A bulk donor with spin–orbit coupling along one axis, in a Zeeman field

In effective atomic units, H = ½p² + 0.4σ_yp_z − 0.05σ_z − 1/r, with Pauli matrices σ. Enclose E, the lowest level with L_z = m = 0 and odd parity under z → −z combined with σ_z, in the 3D continuum.

Bounds, including intermediate ones, are rounded outwards (lower ones down, upper ones up), and each ε up to which W ≥ 0 is proved is rounded down. Gaps and percentages come from the printed numbers.

Without the attraction, H₀ has the lowest band ½p² − √((0.4p_z)² + 0.05²). At its minimum the spin makes an angle with the field whose cosine is 0.3125, and the energy is E₀ = −0.4²/2 − 0.05²/0.32 ≈ −0.08781.

Absorbing the coupling into a matrix gauge field costs at most 0.16/2, so the diamagnetic inequality gives E ≥ −0.5 − 0.08 − 0.05 = −0.63. Giving 0.355p² to the attraction puts its lowest level in this sector, n = 1, at −0.5/0.71. Then the band of H₀ − 0.355p² starts at −0.4²/0.58 − 0.29·0.05²/0.32 ≥ −0.2782. Together, E ≥ −0.9825. From above, the trial function e^(−λr) with nℓ, spin = 1s, ↓ has ⟨H⟩ = 0.5λ² − λ + 0.05, and λ = 1 gives E ≤ −0.45.

To prove E ≥ ε, show that H − ε has no negative eigenvalue. For a share t of the kinetic energy, write H − ε = [t(p² + λ²)/2 − 1/r] + W. The bracket is diagonal in the Sturmians, which are Coulomb functions with the common exponent λ and ⟨1/r⟩ = 1. Its entries are tλn − 1, with n = radial nodes + ℓ + 1, so only the first few are negative. If W ≥ 0, then W ≥ WP(PWP)⁻¹PW for any projector P (Aronszajn), and with P on a few Sturmians that leaves a finite matrix. For one function φ, with w = ⟨s, Wφ⟩ on each Sturmian s, the determinant changes sign, so that one negative eigenvalue is lifted, if ⟨φ, Wφ⟩ + Σw²/(tλn − 1) < 0. Sturmians left out of a table have w = 0.

Take t = 0.63, λ = 1.1 and ε = −0.603. Then the band of H₀ − 0.315p² starts at −0.4²/0.74 − 0.37·0.05²/0.32 ≥ −0.21911. That is at least ε + tλ²/2 = −0.22185, so W ≥ 0. For the single Sturmian φ with nℓ, spin = 1s, ↓,
  Wφ = [0.407/r − 0.002 + 0.4σ_yp_z − 0.05σ_z]φ.
The table has each operator's element between s and φ at λ = 1. By scaling, w is their sum with the weights −0.002/1.1 ≈ −0.0018182, 0.4 and −0.05/1.1 ≈ −0.045455, plus 0.407 for s = φ.
s (nℓ, spin) | overlap | σ_yp_z | σ_z | w | tλn − 1 | w²/(tλn − 1)
1s, ↓ | 1 | 0 | −1 | 0.4506 | −0.307 | −0.6614
2s, ↓ | −√2/2 | 0 | √2/2 | −0.03086 | 0.386 | 0.0025
2p, ↑ | 0 | √2/2 | 0 | 0.2828 | 0.386 | 0.2072
The last column and ⟨φ, Wφ⟩ = 0.4506 add up to −0.0011 < 0. That lifts the bracket's only negative entry, so E ≥ −0.603.

A mixture φ = Σ c·s does better, at t = 0.64, λ = 1 and ε = −0.547. Then the band of H₀ − 0.32p² starts at −0.4²/0.72 − 0.36·0.05²/0.32 ≥ −0.22504. That covers ε + tλ²/2 = −0.227. With ⟨X⟩ for ⟨s, Xφ⟩ at λ = 1,
  w = ⟨s, Wφ⟩ = 0.36·n·c + 0.047⟨1⟩ + 0.4⟨σ_yp_z⟩ − 0.05⟨σ_z⟩.
s (nℓ, spin) | c | ⟨1⟩ | ⟨σ_yp_z⟩ | ⟨σ_z⟩ | w | tλn − 1 | w²/(tλn − 1)
1s, ↓ | 20 | 19.293 | −4.2426 | −19.293 | 7.3744 | −0.36 | −151.06
2s, ↓ | 1 | −12.1421 | 0 | 12.1421 | −0.45778 | 0.28 | 0.748
2p, ↑ | −6 | −12.000 | 15.297 | −12.000 | 1.8348 | 0.28 | 12.023
3s, ↓ | 0 | −1.2247 | 2.4495 | 1.2247 | 0.86100 | 0.92 | 0.806
3p, ↑ | 0 | 6.0000 | 1.0000 | 6.0000 | 0.38200 | 0.92 | 0.159
3d, ↓ | −1 | −3.0000 | 6.9282 | 3.0000 | 1.4003 | 0.92 | 2.1313
4p, ↑ | 0 | 0 | −0.36515 | 0 | −0.14606 | 1.56 | 0.0137
4d, ↓ | 0 | 1.2247 | 0 | −1.2247 | 0.11880 | 1.56 | 0.00905
4f, ↑ | 0 | 0 | −1.64317 | 0 | −0.65727 | 1.56 | 0.277
Here Σ cw = 134.6 and the last column sums to −134.9. Their total is negative, so E ≥ −0.547.

Now P takes all Sturmians with n ≤ N. The upper bound is Rayleigh–Ritz's in the same shells, with its own λ, and both are checked in interval arithmetic.
N | functions | λ | t | lower | upper | gap/binding | seconds, given λ
1 | 1 | 1.1 | 0.63 | −0.603 | −0.450 | 0.33 | 0.009
2 | 3 | 1 | 0.64 | −0.5512 | −0.5355 | 0.034 | 0.009
3 | 6 | 1 | 0.64 | −0.54538 | −0.54427 | 0.0024 | 0.009
5 | 15 | 1 | 0.64 | −0.5450636 | −0.5450590 | 1.0e-5 | 0.01
7 | 28 | 1 | 0.63 | −0.545062569 | −0.545062554 | 3.3e-8 | 0.01
With E₀ = −0.0878125, the binding energy obeys 0.457250054 ≤ E₀ − E ≤ 0.457250069, and relative gaps use its lower end. The earlier lower bounds fall short of the best upper one by 19% (diamagnetic inequality), 95.7% (shared kinetic energy), 13% (one-function projection) and 0.42% (mixture).

Perturbation theory from −1/2 adds 0.05 at first order, and −0.08 (ℓ = 1) at second order. Its total, −0.5300, is above the best upper bound by 3.3% of the binding energy.

At N = 3 and λ = 1, a small t leaves more Sturmians with tλn < 1, and a large t makes W ≥ 0 fail sooner:
t | 1/(tλ) | W ≥ 0 is proved up to ε = | lower
0.06 | 16.7 | −0.1225 | none found
0.2 | 5.00 | −0.2063 | none found
0.4 | 2.50 | −0.3381 | −0.5476
0.64 | 1.56 | −0.5451 | −0.54538
0.81 | 1.23 | −0.8276 | −0.828

The best Ritz function's moments (uncertified), with the first trial's in brackets, are ⟨1/r⟩ ≈ 0.973 (1.00), ⟨r⟩ ≈ 1.56 (1.50), ⟨σ_yp_z⟩ ≈ −0.455 (0) and ⟨σ_z⟩ ≈ −0.648 (−1.00). The weights of ℓ = 0, 1 and 2 are 0.8114, 0.1752 and 0.0125, with the rest at higher ℓ.

Varying the Zeeman field:
Zeeman field | E₀ | binding at least | at most
0 | −0.08 | 0.49999 | 0.50001
0.025 | −0.08195 | 0.47998 | 0.47999
0.05 | −0.08781 | 0.45725 | 0.45726
0.1 | −0.11125 | 0.40476 | 0.40477
0.2 | −0.2 | 0.28751 | 0.28752

The sector's lowest level of H + gσ_z is concave in g, and its slope is the mean ⟨σ_z⟩. So the chords between lower bounds at ±g and E ≤ −0.545062554 enclose that mean.
g | lower at g | lower at −g | mean ≥ | ≤
0.01 | −0.551654049 | −0.538703808 | −0.660 | −0.635
0.002 | −0.546362859 | −0.543771582 | −0.6502 | −0.6454
0.0002 | −0.545192182 | −0.544933049 | −0.64814 | −0.64752